A four-state model of the C3–C4 π bond order in 2-cyanopyrrole, bounded by hand

2-Cyanopyrrole, C₅H₄N₂, is the planar ring NH–C(CN)–CH–CH–CH, numbered 1 to 5 in that order, with C6–N7 on C2. The ring atoms lie on a circle in the yz plane, with z pointing from its centre to N1 and numbers increasing from +z towards +y, and outside bonds are radial. It has N1–C2 = 1.38, C2–C3 = 1.40, C3–C4 = 1.42, C4–C5 = 1.39, C5–N1 = 1.36, C2–C6 = 1.42, C6–N7 = 1.16, N–H = 1.01 and C–H = 1.09 Å. Take the Coulomb Hamiltonian Ĥ of 8 π electrons (40 more are frozen) in 7 orbitals: π₁² π₂² π₃² π₄² of Hartree–Fock (RHF) in cc-pVDZ, and the 3 virtual π combinations closest to the STO-3G space. A is the C3–C4 π bond order, ½(u†v + v†u) summed over spin, for their atomic p_x orbitals u and v. Atomic orbitals are the valence STO-3G functions, projected on the active orbitals and Löwdin-orthogonalized.

Keep only the RHF determinant Φ and the normalized parts π₄² → π₅² of ĤΦ, π₄ → π₆ of AΦ and π₃ π₄ → π₅ π₆ of ĤΦ. In that order, rounding defines a finite model. With rows separated by semicolons, the energy above Φ's, in 0.01 Eh, is
H = [0, 6, 0, 6; 6, 61, 5, −2; 0, 5, 45, 0; 6, −2, 0, 79],
and A = 0.589 + 0.01B, with
B = [0, 0, 24, 0; 0, 26, 0, 0; 24, 0, −14, −21; 0, 0, −21, −47].
Enclose ⟨B⟩ in the lowest eigenvector ψ of H, whose eigenvalue is E₀. Bounds are rounded outwards.

The bounds on s² and 2sΔ, and the second proof's energy U, are rounded up before they are used. Widths and the percentage come from the printed numbers.

Without its first row and column, H has Gershgorin discs that start at 61 − 5 − 2 = 54, 45 − 5 = 40 and 79 − 2 = 77. By interlacing, its second eigenvalue is at least β = 40. The discs of B give −68 ≤ B ≤ 31. A trial vector with mean energy U and variance σ² is within an angle of ψ whose sine s obeys s² ≤ σ²/(σ² + (β − U)²). If B has mean b and variance Δ² in it, splitting ψ along and across it gives b − 2sΔ − s²(b + 68) ≤ ⟨B⟩ ≤ b + 2sΔ + s²(31 − b).

Φ itself has U = b = 0, σ² = 6² + 6² = 72 and Δ² = 24² = 576. So s² ≤ 72/(72 + 40²) ≈ 0.0431, 2sΔ ≤ 9.97, and ⟨B⟩ lies in [−13, 12].

First-order perturbation theory gives (1, −6/61, 0/45, −6/79), and 20 times that rounds to v = (20, −2, 0, −2). Then v·v = 408, Hv = (−24, 2, −10, −34) and Bv = (0, −52, 522, 94), so U = −416/408 ≈ −1.01961, σ² = 1836/408 − U² ≈ 3.4604, b = −84/408 ≈ −0.206 and Δ² = 284024/408 − b² ≈ 696.1. So s² ≤ 3.4604/(3.4604 + 41.02²) ≈ 0.00206, 2sΔ ≤ 2.40, and ⟨B⟩ lies in [−2.8, 2.3].

Correcting each entry but the first by its residual over H_ii − U gives (20, −2 + 0.04/62, 10/46, −2 + 36/80), and 5 times that rounds to v = (100, −10, 1, −8). Then v·v = 10165, Hv = (−108, 11, −5, −12) and Bv = (24, −260, 2554, 355), so U = −10819/10165 ≈ −1.0643384, σ² = 11954/10165 − U² ≈ 0.043180, b = 4714/10165 ≈ 0.464 and Δ² = 6717117/10165 − b² ≈ 660.6. So s² ≤ 0.043180/(0.043180 + 41.064²) ≈ 2.57×10⁻⁵, 2sΔ ≤ 0.261, and ⟨B⟩ lies in [0.20, 0.73].

A second proof needs no gap. If H + λB − L is positive, its mean in ψ gives λ⟨B⟩ ≥ L − E₀ ≥ L − U, with U = −1.06433 from the last v. Each L is just under the lowest eigenvalue of H + λB, found numerically, at the best of 12 round λ of each sign. For λ = 0.005 and L = −1.06263 that matrix is [1.06263, 6, 0.12, 6; 6, 62.19263, 5, −2; 0.12, 5, 45.99263, −0.105; 6, −2, −0.105, 79.82763]. Eliminating from the last row up, exactly but shown rounded, leaves [0.611658, 6.150324, 0.127892; 6.150324, 62.142522, 4.997369; 0.127892, 4.997369, 45.992492], then [0.611303, 6.136428; 6.136428, 61.599527], and finally 0.611303 − 6.136428²/61.599527 ≈ 3×10⁻⁶. All pivots are positive, so ⟨B⟩ ≥ (−1.06263 + 1.06433)/0.005 = 0.34.

For λ = −0.005 and L = −1.06788 that matrix is [1.06788, 6, −0.12, 6; 6, 61.93788, 5, −2; −0.12, 5, 46.13788, 0.105; 6, −2, 0.105, 80.30288]. Eliminating from the last row up, exactly but shown rounded, leaves [0.619577, 6.149434, −0.127845; 6.149434, 61.888069, 5.002615; −0.127845, 5.002615, 46.137743], then [0.619223, 6.163296; 6.163296, 61.345646], and finally 0.619223 − 6.163296²/61.345646 ≈ 7×10⁻⁶. All pivots are positive, so ⟨B⟩ ≤ (−1.06788 + 1.06433)/(−0.005) = 0.71.

The second proof's interval is 1.4 times narrower than the first proof's best. Together they put ⟨B⟩ in [0.34, 0.71], and this model's ⟨A⟩ in [0.5924, 0.5961]. Diagonalization (uncertified) gives E₀ = −1.06489, a second eigenvalue of 43.6 against β = 40, and ⟨B⟩ = 0.525, of whose size the width is 70%. With all ¹A′ states of these orbitals, ⟨A⟩ would be 0.559; the bounds cover neither the truncation nor the rounding.